A quadrilateral in the magnetic field B = 1.5

The vertices are (0, 0), (6, 1), (3, 4) and (2, 3). Bound the lowest eigenvalue λ₁ of the continuum (−i∇ − A)², with curl A = B and hard walls.

Bounds, including that on |A|, are rounded outwards (lower ones down, upper ones up). Percentages come from the printed bounds.

The flux is 1.5×11/2π = 2.63 quanta. Take A = B(0.1x − 0.7y + 1.1, 0.3x − 0.1y − 0.7).

corner | A/B | squared
(0, 0) | (1.1, −0.7) | 1.7
(6, 1) | (1, 1) | 2
(3, 4) | (−1.4, −0.2) | 2
(2, 3) | (−0.8, −0.4) | 0.8

So |A| ≤ 1.42B, and by the triangle inequality no √λₙ moves faster than 1.42 per unit of B. If the bound so carried for level n exceeds Ritz value n − 1, Lehmann–Goerisch restores tight lower bounds below n. Each step thus spends at least one level. At B = 0, where Lehmann–Goerisch starts the chain from Liu's bound on a higher level, 2.1276 ≤ λ₁ ≤ 2.1277. Each row carries one bound to the next field, checks it against the Ritz value below it, and encloses λ₁ there.

at the old B | new B | carried bound | Ritz | λ₁
λ₂₁ ≥ 30.71 | 0.06 | (√30.71 − 0.0852)² ≥ 29.77 | λ₂₀ ≤ 29.34 | 2.128 to 2.129
λ₂₀ ≥ 29.07 | 0.09 | (√29.07 − 0.0426)² ≥ 28.61 | λ₁₉ ≤ 28.31 | 2.128 to 2.129
λ₁₉ ≥ 28.08 | 0.18 | (√28.08 − 0.1278)² ≥ 26.74 | λ₁₈ ≤ 26.48 | 2.132 to 2.133
λ₁₈ ≥ 26.25 | 0.2 | (√26.25 − 0.0284)² ≥ 25.95 | λ₁₇ ≤ 25.64 | 2.133 to 2.134
λ₁₇ ≥ 25.46 | 0.28 | (√25.46 − 0.1136)² ≥ 24.32 | λ₁₆ ≤ 24.11 | 2.139 to 2.140
λ₁₆ ≥ 23.98 | 0.36 | (√23.98 − 0.1136)² ≥ 22.88 | λ₁₅ ≤ 22.69 | 2.146 to 2.147
λ₁₅ ≥ 22.58 | 0.39 | (√22.58 − 0.0426)² ≥ 22.17 | λ₁₄ ≤ 21.97 | 2.150 to 2.151
λ₁₄ ≥ 21.90 | 0.51 | (√21.90 − 0.1704)² ≥ 20.33 | λ₁₃ ≤ 20.16 | 2.166 to 2.167
λ₁₃ ≥ 20.10 | 0.64 | (√20.10 − 0.1846)² ≥ 18.47 | λ₁₂ ≤ 18.40 | 2.188 to 2.189
λ₁₂ ≥ 18.32 | 0.71 | (√18.32 − 0.0994)² ≥ 17.47 | λ₁₁ ≤ 17.40 | 2.201 to 2.202
λ₁₁ ≥ 17.33 | 0.77 | (√17.33 − 0.0852)² ≥ 16.62 | λ₁₀ ≤ 16.49 | 2.214 to 2.215
λ₁₀ ≥ 16.45 | 0.94 | (√16.45 − 0.2414)² ≥ 14.55 | λ₉ ≤ 14.50 | 2.257 to 2.258
λ₉ ≥ 14.43 | 1.07 | (√14.43 − 0.1846)² ≥ 13.06 | λ₈ ≤ 12.93 | 2.295 to 2.296
λ₈ ≥ 12.92 | 1.13 | (√12.92 − 0.0852)² ≥ 12.31 | λ₇ ≤ 12.21 | 2.314 to 2.315
λ₇ ≥ 12.19 | 1.3 | (√12.19 − 0.2414)² ≥ 10.56 | λ₆ ≤ 10.47 | 2.373 to 2.374
λ₆ ≥ 10.45 | 1.5 | (√10.45 − 0.284)² ≥ 8.694 | λ₅ ≤ 8.535 | 2.45293 to 2.45295

After 16 steps with 606 quintic functions (4.2 s), 2.45293 ≤ λ₁ ≤ 2.45295, a width of 0.0061% of the magnetic shift, which is about 2.45295 − 2.1276 = 0.32535. Also 4.113 ≤ λ₂ ≤ 4.114 and 5.812 ≤ λ₃ ≤ 5.813. The Landau bound λ₁ ≥ B reaches 61% of λ₁, and the diamagnetic bound, which is the field-free 2.1276, reaches 87%. Uncertified, the field-free state has the position covariance C ≈ [0.399, 0.035; 0.035, 0.275], so its shift B² det C/tr C ≈ 0.362 in the best linear gauge is 1.11 times the true one.